Saturation field of competing exchange on the J₁–J₂ kagome lattice, J = (−1, 0.6)

Spins 1/2 sit on the infinite J₁–J₂ kagome lattice. Its 2D cell has three sites (A1 to A3), and A2(1,−1) is A2 shifted by (1,−1) cells. Each cell's twelve bonds form two symmetry classes:
class 1, J₁ = −1: A1–A2, A1–A2(1,−1), A1–A3, A1–A3(0,−1), A2–A3, A2–A3(−1,0) (first neighbours, making a connected net)
class 2, J₂ = 0.6: A1–A2(1,0), A1–A2(0,−1), A1–A3(−1,0), A1–A3(1,−1), A2–A3(0,−1), A2–A3(−1,1) (second neighbours, making separate nets)
H = Σ J Sᵢ·Sⱼ − h Σ Sᶻᵢ counts each bond once, with ħ = 1. Bound h*, the least h at which the fully polarized state is a ground state.

Bounds are rounded outwards (lower ones down, upper ones up), and a tiny safety margin can shift even round values. Gaps and percentages come from the printed bounds.

Let p₁, p₂ average the singlet projector Π = 1/4 − S·S by class, and n average ν = 1/2 − Sᶻ. A cell's energy exceeds the polarized state's by 6p₁ − 3.6 p₂ + 3hn. Since 0 ≤ Πᵢⱼ ≤ νᵢ + νⱼ, and the antiferromagnetic couplings sum to 2.4 at A1, h* ≤ 2.4.

Give a magnon, or one flipped spin, the amplitudes u = 0, 1, 1 on A1, A2, A3, changing sign with each step along the second axis. A bond's Π is then (Δu)²/2, and by class Σ(Δu)² is 4 × 1² = 4 and 4 × 1² + 2 × 2² = 12. So h* ≥ (−4 + 0.6 × 12)/(2 × 2) = 4/5 = 0.8.

Each of these optimized states lies below the polarized one for h under its entry, by interval arithmetic.
state | h* ≥
twelve unentangled spins, repeated by (2,0) (0,2), with n = 0.05 | 0.747
one 12-site cluster, repeated by (2,0) (0,2), with n = 0.07 | 0.748
one 12-site cluster joined by four 3-site gates, repeated by (2,0) (0,2), with n = 0.09 | 0.750
A search for compact bound states of two, three or four magnons found none that beats one magnon.

Spread the coefficients of 6p₁ − 3.6 p₂ + 3hn over a cluster to make an operator W, perhaps with added terms whose weights cancel over equivalent places. If W ≥ 0, then summing its symmetry copies shows that no state lies below the polarized one, so h* ≤ h. Here are six of 50 clusters tried with tuned weights, each the best trade-off of bound and simplicity in its size range, except V, picked as a weaker contrast:
I, a triangle with two of its 13 neighbours: A1, A3, A2(1,0), A1(1,0), A2(1,−1)
II, a class-2 triangle with three of its 15 neighbours: A1, A2(1,0), A3(1,−1), A3, A1(1,0), A2(1,−1)
III, a class-1 bond with seven of its eleven neighbours: A1, A2, A3, A3(−1,0), A3(0,−1), A1(−1,0), A2(0,−1), A1(0,1), A2(1,0)
IV, a triangle with nine of its 13 neighbours: A1, A3, A2(1,0), A3(1,−1), A1(1,0), A2(1,−1), A2, A1(0,1), A3(1,0), A3(0,−1), A2(0,1), A1(−1,1)
V, a class-2 triangle with nine of its 15 neighbours: A1, A2(1,0), A3(1,−1), A3, A1(1,0), A2(1,−1), A2, A1(0,1), A3(1,0), A3(0,−1), A1(1,−1), A2(2,−1)
VI, a triangle with eleven of its 13 neighbours: A1, A3, A2(1,0), A3(1,−1), A1(1,0), A2(1,−1), A2, A1(0,1), A3(1,0), A3(0,−1), A2(0,1), A1(−1,1), A3(−1,0), A3(0,1)
The table has the best h at which a search by Newton's method certified each, to 0.001, with the number of free weights in brackets.
cluster | sites | equal weights | tuned weights | added pair terms | added three-site terms | gap relative to 0.800 | seconds
I | 5 | 1.601 | 0.961 (5) | 0.935 (11) | 0.882 (24) | 10% | 0.5
II | 6 | 0.881 | none free | none free | none free | 10% | 0.3
III | 9 | 1.355 | 0.868 (13) | 0.861 (37) | 0.842 (107) | 5.3% | 11
IV | 12 | 1.409 | 0.850 (20) | 0.836 (74) | not run | 4.5% | 18
V | 12 | 1.067 | 0.856 (3) | 0.855 (7) | not run | 6.9% | 6
VI | 14 | 1.202 | 0.838 (24) | not run | not run | 4.8% | 22

At h = 0.86, number the sites of V from 1 to 12 and share out these weights evenly:
Π, class 1, total 6: 4.9 over 1–4, 1–6, 2–4, 2–5, 3–5, 3–6; 1.1 over 1–7, 1–10, 2–8, 2–9, 3–11, 3–12, 4–7, 4–8, 5–9, 5–12, 6–10, 6–11
Π, class 2, total −3.6: −3.3 over 1–2, 1–3, 2–3, 4–5, 4–6, 5–6; −0.3 over 7–8, 7–10, 8–9, 9–12, 10–11, 11–12
ν, total 2.58: 2.5 over 1, 2, 3, 4, 5, 6; 0.08 over 7, 8, 9, 10, 11, 12
With 1 to 6 flipped spins, W's lowest levels are 0.0050, 0.0042, 0.0034, 0.0048, 0.022, 0.091, and no other sector of flipped spins goes below the least of them. Interval Cholesky factorization proves W ≥ 0.0034 outside the polarized state, where it vanishes, so h* ≤ 0.86. The table's 0.856 comes from a separate certificate at that h, with the weights tuned to seven decimals.

The best upper bound is the table's entry for IV with added pair terms, whose certificate isn't printed. So 0.800 ≤ h* ≤ 0.836. Cluster IV closes 98% of the distance from 2.4 to 0.800. No state tried beats the single magnon's 0.800, but the bounds leave room for one.